Ising model on the strained honeycomb lattice, with J₁, J₂, W₁, W₂ and h

The infinite strained honeycomb lattice has sites (0,0), (0,2), repeated with periods (1,3) and (−1,3), with metric R² = 4x² + y². Each site has a spin σ = ±1, and H = Σ J σᵢσⱼ + Σ W σᵢσⱼσₖ − Σ h σᵢ, counting each pair once, with couplings labelled by symmetry class. W₁ acts on every image of the triangle (1,−1), (0,0), (0,2) (2 per site). W₂ acts on every image of the triangle (1,−1), (0,0), (2,0) (1 per site).

class | R² | example | pairs per site
1 | 4 | (0,0) to (0,2) | 1/2
2 | 5 | (1,−1) to (0,0) | 1

Bound the ground-state energy per site, E₀, for (J₁, J₂, W₁, W₂, h) = (4, 1, 1, 1, 13), (4, −1, 1, −1, 4) and (4, 1, 1, 1, 3).

With spatial averages M = ⟨σ⟩, C = ⟨σᵢσⱼ⟩ and T = ⟨σᵢσⱼσₖ⟩, the energy per site is E = (1/2)J₁C₁ + J₂C₂ + 2W₁T₁ + W₂T₂ − hM. An inequality that holds in every state of a small cluster can be averaged over all the cluster's symmetry images. That makes it a linear constraint on these moments in any configuration, periodic or not. Below, a, b, c, … are the values on a cluster's sites, in order, and brackets give the classes of their pairs. Each step adds a constraint that the last optimum violates, and minimizes E again. The steps were picked from a wider search, with the final certificate known.

For (4, 1, 1, 1, 13), E = −13M + 2C₁ + C₂ + 2T₁ + T₂. Term by term, E ≥ −19 at the moments (M, C₁, C₂, T₁, T₂) = (1, −1, −1, −1, −1).
On the pair a (0,0), b (0,2) [in class 1], L₁ = ⟨(1−a)(1−b)⟩ = 1 − 2M + C₁ ≥ 0. It was −2 at the last optimum; now linear programming gives E ≥ −15 at (1, 1, −1, −1, −1).
On (1,−1), (0,0) [in class 2], L₂ = ⟨(1−a)(1−b)⟩ = 1 − 2M + C₂ ≥ 0. It was −2; now E ≥ −13 at (1, 1, 1, −1, −1).
On the triangle a (1,−1), b (0,0), c (0,2) [bc in class 1; abc in T₁], ⟨(1−a)(1−b)(1+c) + (1−a)(1+b)(1−c)⟩ = 2 − 2M − 2C₁ + 2T₁, so L₃ = 1 − M − C₁ + T₁ ≥ 0. It was −2; now E ≥ −9 at (1, 1, 1, 1, −1).
On (1,−1), (0,0), (2,0), add these lines, whose means follow the arrows:
  −(b + c) → −2M
  −(ab + ac) → −2C₂
  2abc → 2T₂
Over 2³ states the least sum is −2, so L₄ = 1 − M − C₂ + T₂ ≥ 0. It was −2; now E ≥ −25/3 at (1/3, −1/3, −1/3, −1, −1).
On a (−1,−1), b (1,−1), c (0,0), d (0,2), add:
  a + b − 2(c + d) → −2M
  2cd → 2C₁
  −(ac + bc) → −2C₂
  2(acd + bcd) → 4T₁
  2abc → 2T₂
Over 2⁴ states the least sum is −4, so L₅ = 2 − M + C₁ − C₂ + 2T₁ + T₂ ≥ 0. It was −4/3; now E ≥ −8 at (1/2, 0, 0, −1/2, −1/2).
The certificate is E + 8 = (13/4)L₁ + 2L₂ + (3/2)L₃ + (3/4)L₄ + (1/4)L₅, in which no term is negative. From above, a search of periodic cells suggests σ = −1 only at (0,0), (2,2), with periods (2,6), (−2,6) (8-site cell). Per cell 2 of 4 and 4 of 8 pairs are antiparallel, which matches the optimum, so E₀ = −8.
Relative to the ordering energy (a uniformly random configuration’s energy minus this one’s), 8, the gap went 138%, 88%, 63%, 13%, 4.2%, 0, and dropping one constraint reopens it to 63% (L₁), 38% (L₂), 38% (L₃), 13% (L₄) or 4.2% (L₅). For general couplings the multipliers are (J₁ − 6J₂ − 2W₁ − 9W₂ + 3h)/8 on L₁, J₂ + W₂ on L₂, (2W₁ + h − J₁ − 2J₂ − 3W₂)/4 on L₃, (5W₂ + h − J₁ − 2J₂ − 6W₁)/8 on L₄ and (J₁ + 2J₂ + 6W₁ + 3W₂ − h)/8 on L₅. Varying W₂ alone, the proof holds for 1/3 ≤ W₂ ≤ 3. Below 1/3 the structure is beaten by σ = +1 everywhere, with moments (1, 1, 1, 1, 1).

For (4, −1, 1, −1, 4), E = −4M + 2C₁ − C₂ + 2T₁ − T₂. With L₁ to L₅, E ≥ −38/7 at (3/7, −1/7, 1, −5/7, 1).
On (1,−1), (0,0), (0,2) [ab in class 2; abc in T₁], ⟨(1−a)(1+b)(1−c) + (1+a)(1−b)(1−c)⟩ = 2 − 2M − 2C₂ + 2T₁, so L₆ = 1 − M − C₂ + T₁ ≥ 0. It was −8/7; now E ≥ −5 at (0, −1, 0, −1, 1).
On the sites of L₃, ⟨(1+a)(1−b)(1−c) + (1+a)(1+b)(1+c)⟩ = 2 + 2M + 2C₁ + 2T₁, so L₇ = 1 + M + C₁ + T₁ ≥ 0. It was −1; now E ≥ −14/3 at (1/3, −1/3, −1/3, −1, 1).
On the sites of L₄, add:
  −(b + c) → −2M
  ab + ac → 2C₂
  −2abc → −2T₂
Over 2³ states the least sum is −2, so L₈ = 1 − M + C₂ − T₂ ≥ 0. It was −2/3; now E ≥ −22/5 at (1/5, −3/5, 1/5, −3/5, 1).
On a (1,−1), b (0,0), c (2,0), d (0,2), e (2,2), add:
  4a − (b + c) − 2(d + e) → −2M
  2(bd + ce) → 4C₁
  −(ab + ac) → −2C₂
  2de − 2bc → 0, in a further class 4, with R² = 16
  2(abd + ace) → 4T₁
  −2abc → −2T₂
Over 2⁵ states the least sum is −6, so L₉ = 3 − M + 2C₁ − C₂ + 2T₁ − T₂ ≥ 0. It was −4/5; now E ≥ −4 at (1/3, −1/3, 1/3, −1/3, 1).
The certificate is E + 4 = L₁ + L₆ + (1/2)L₈ + (1/2)L₉. Take σ = −1 only where y ≡ 0, 5 mod 9 (6-site cell). Per cell 2 of 3 and 4 of 6 pairs are antiparallel, and the moments are (1/3, −1/3, −1/3, −1, 1/3), so E₀ = −4.
Relative to the ordering energy, 4, the gap went 36%, 25%, 17%, 10%, 0, and dropping one constraint reopens it to 50% (L₁), 17% (L₆), 7.1% (L₈) or 10% (L₉). The simpler choice of σ = −1 only where y ≡ 0, 5 mod 6 (4-site cell) has moments (0, −1, 1, 0, 0), so the certificate's nonzero term is L₈ = 2, and it lies (1/2)·2 = 1 above the lower bound.

For (4, 1, 1, 1, 3), E = −3M + 2C₁ + C₂ + 2T₁ + T₂. With L₁ to L₉, E ≥ −31/7 at (1/7, −5/7, −5/7, −3/7, −1).
On the sites of L₄, add:
  b + c → 2M
  ab + ac → 2C₂
  2abc → 2T₂
Over 2³ states the least sum is −2, so L₁₀ = 1 + M + C₂ + T₂ ≥ 0. It was −4/7; now E ≥ −21/5 at (1/5, −3/5, −3/5, −3/5, −3/5).
On a (0,−4), b (−1,−3), c (1,−3), d (−1,−1), e (1,−1), f (−2,0), g (0,0), k (2,0), l (−2,2), m (0,2), o (2,2), p (−1,3), r (1,3), add:
  4g + 3(f + k + p + r) + 2(d + e + m) − 3(b + c) → 16M
  6(bd + ce) + 4gm + 3(fl + ko) → 22C₁
  3(ab + ac + lp + or) − 2(dg + eg) → 8C₂
  6(bdf + cek) + 3(abd + ace + bdg + ceg + dfl + eko + gmp + gmr) + 2(dgm + egm) → 40T₁
  6mpr + 3(dfg + egk + lmp + mor) + 2deg → 20T₂
Over 2¹³ states the least sum is −46, so L₁₁ = 23 + 8M + 11C₁ + 4C₂ + 20T₁ + 10T₂ ≥ 0. It was −12/5; now E ≥ −4 at (1/4, −1/2, −1/2, −3/4, −1/4).
The certificate is E + 4 = (11/12)L₁ + (5/6)L₂ + (1/6)L₅ + (1/12)L₁₁. Take σ = −1 only where 6x + y ≡ 0, 3, 11, 14, 15, 23 mod 24 (16-site cell). Per cell 6 of 8 and 12 of 16 pairs are antiparallel, which matches the optimum, so E₀ = −4.
Relative to the ordering energy, 4, the gap went 11%, 5.0%, 0, and dropping one constraint reopens it to 12% (L₁), 15% (L₂), 3.1% (L₅) or 5.0% (L₁₁). The simpler choice of σ = −1 only where 3x + 2y ≡ 0, 7, 10, 13, 19 mod 21 (14-site cell) has moments (2/7, −3/7, −3/7, −4/7, −4/7), so the certificate's nonzero term is L₁₁ = 12/7, and it lies (1/12)·(12/7) = 1/7 above the lower bound.

The searches whose results were kept took 1 s.